Bounds on BH₃⁶⁺ (T shape, R = 1.25 bohr) carried over from other molecules

Two electrons move in the continuum around fixed nuclei: H(1), H(2) and H(3) are each a distance R from B, with H(1) and H(2) opposite and H(3) at right angles to them, where R = 1.25. In atomic units Ĥ = h₁ + h₂ + 1/r₁₂, with h = −∇²/2 − 5/r_B − 1/r_H(1) − 1/r_H(2) − 1/r_H(3). Energies omit the nuclear repulsion, 3·5/1.25 + 2·1/1.768 + 1/2.5 ≈ 13.531. The point group is C2v, with B at (0, 0, −0.16), H(1) at (0, 1.25, −0.16), H(2) at (0, −1.25, −0.16) and H(3) at (0, 0, 1.09). How well do certified results for other charges and sizes bound the energy E of its lowest singlet and triplet, with no new integral?

Bounds are rounded outwards (lower ones down, upper ones up), with L/κ and its weighted sum rounded down and the cost of missing charge up. Percentages come from the printed numbers.

Let another molecule have the certified lower bound L, and fit on some of these centres when enlarged κ times. Scaling gives κT − ΣZ/r + 1/r₁₂ ≥ L/κ with its charges Z, where T is the kinetic energy. Averaging over equivalent placings shares those charges out. From a library of solved molecules of comparable charge and size, a linear program picks some, with weights w that use no more repulsion than Ĥ has (Σw ≤ 1), and leave a share t = 1 − Σwκ ≥ 0 of T. If charges totalling z are missing once w is rounded down, they and tT are bounded like a hydrogenic atom, which costs z²/t for singlets and 5z²/(8t) for triplets. Then E is at least Σ wL/κ less that cost. Each row names a molecule, its charges and the centres that it is put on, and κ is the first two centres' distance here over that in the molecule (rounded up if irrational). The linear program is run with molecules of up to two, three and then four centres, and a run is left out if it closes under a tenth of the remaining gap to the direct upper bound below.

singlets of diatomics | L | κ | Z at B | Z at H(1) | Z at H(3) | L/κ | w
LiHe³⁺ (3, 2) on B, H(1) | −8.896 | 1.25/2.5 = 0.5 | 3 | 1 | 0 | −17.792 | 0.1
BeLi⁵⁺ (4, 3) on B, H(1) | −18.705 | 1.25/1.25 = 1 | 4 | 1.5 | 0 | −18.705 | 0.2
BHe⁵⁺ (5, 2) on B, H(1) | −25.252 | 1.25/1.25 = 1 | 5 | 1 | 0 | −25.252 | 0.5
NC¹¹⁺ (7, 6) on B, H(1) | −56.939 | 1.25/1 = 1.25 | 7 | 3 | 0 | −45.552 | 1/30
NC¹¹⁺ (7, 6) on B, H(3) | −56.939 | 1.25/1 = 1.25 | 7 | 0 | 6 | −45.552 | 1/6
weighted sum |  | 1 | 5 | 1 | 1 | −27.2566 | 1

No charge is missing, so E ≥ −27.2566.

singlets of up to three centres | L | κ | Z at B | Z at H(1) | Z at H(3) | L/κ | w
BeLiHe⁷⁺ (3, 4, 2) on H(1), B, H(2) | −20.364 | 1.25/1.5 = 5/6 | 4 | 2.5 | 0 | −24.437 | 0.245
BHe⁵⁺ (5, 2) on B, H(1) | −25.252 | 1.25/1.25 = 1 | 5 | 1 | 0 | −25.252 | 0.386
BHe⁵⁺ (5, 2) on B, H(3) | −25.252 | 1.25/1.25 = 1 | 5 | 0 | 2 | −25.252 | 0.301
NC¹¹⁺ (7, 6) on B, H(3) | −56.939 | 1.25/1 = 1.25 | 7 | 0 | 6 | −45.552 | 0.066
weighted sum |  | 2921/3000 | 4.877 | 0.9985 | 0.998 | −26.3417 | 0.998

With z = 0.123 + 2·0.0015 + 0.002 and t = 79/3000, E ≥ −26.3417 − 0.6222 = −26.9639. From above, the library's best singlet trial function for this shape, that of BeH₃⁵⁺ (4, 1, 1, 1) on B, H(1), H(2), H(3), with κ = 1, has T ≤ 13.632, 1/r₁₂ ≤ 2.187 and Σ1/r ≥ 7.363 at B, 1.604 at H(1)/H(2) and 1.622 at H(3), so E ≤ 13.632 + (2.187 − 5·7.363 − 2·1.604 − 1.622) ≤ −25.826.

triplets of diatomics | L | κ | Z at B | Z at H(1) | Z at H(3) | L/κ | w
BeLi⁵⁺ (4, 3) on B, H(1) | −17.246 | 1.25/1.25 = 1 | 4 | 1.5 | 0 | −17.246 | 1/3
BHe⁵⁺ (5, 2) on B, H(1) | −19.284 | 1.25/1.25 = 1 | 5 | 1 | 0 | −19.284 | 1/3
CBe⁸⁺ (6, 4) on B, H(1) | −33.279 | 1.25/1.25 = 1 | 6 | 2 | 0 | −33.279 | 1/12
CBe⁸⁺ (6, 4) on B, H(3) | −33.279 | 1.25/1.25 = 1 | 6 | 0 | 4 | −33.279 | 0.25
weighted sum |  | 1 | 5 | 1 | 1 | −23.2697 | 1

No charge is missing, so E ≥ −23.2697.

triplets of up to three centres | L | κ | Z at B | Z at H(1) | Z at H(3) | L/κ | w
CH₂⁶⁺ (1, 6, 1) on H(1), B, H(3) | −25.820 | 1.25/1 = 1.25 | 6 | 0.5 | 1 | −20.656 | 1/3
BeHe₂⁶⁺ (2, 4, 2) on H(1), B, H(3) | −15.784 | 1.25/1.5 = 5/6 | 4 | 1 | 2 | −18.941 | 1/3
LiH₂³⁺ (1, 3, 1) on H(1), B, H(2) | −6.866 | 1.25/2.5 = 0.5 | 3 | 1 | 0 | −13.732 | 1/18
CH₂⁶⁺ (1, 6, 1) on H(1), B, H(2) | −25.564 | 1.25/1 = 1.25 | 6 | 1 | 0 | −20.452 | 1/9
BHe₂⁷⁺ (2, 5, 2) on H(1), B, H(2) | −20.802 | 1.25/1.5 = 5/6 | 5 | 2 | 0 | −24.963 | 1/6
weighted sum |  | 1 | 5 | 1 | 1 | −20.3949 | 1

No charge is missing, so E ≥ −20.3949. From above, the library's best triplet trial function for this shape, that of BeH₃⁵⁺ (4, 1, 1, 1) on B, H(1), H(2), H(3), with κ = 1, has T ≤ 10.280, 1/r₁₂ ≤ 0.850 and Σ1/r ≥ 5.019 at B, 1.478 at H(1)/H(2) and 2.168 at H(3), so E ≤ 10.280 + (0.850 − 5·5.019 − 2·1.478 − 2.168) ≤ −19.089.

Solving this system directly shows the losses. In brackets is each bound's distance from the direct upper bound, relative to the ionization energy (the ion's ground energy, from a separate trial function, less this level's upper bound: −14.902 + 26.836 = 11.934 for ¹A₁, −14.902 + 19.664 = 4.762 for ³A₁):

spin | direct enclosure | direct, without electron repulsion | carried lower bounds | carried upper bound
singlet | [−26.8363002, −26.8362832] | −29.816 (25%) | −27.2566 (3.5%), −26.9639 (1.1%) | −25.826 (8.5%)
triplet | [−19.66583, −19.66416] | −20.695 (22%) | −23.2697 (76%), −20.3949 (15%) | −19.089 (12%)

The carried bounds alone put the triplet at least 5.4311 above the singlet.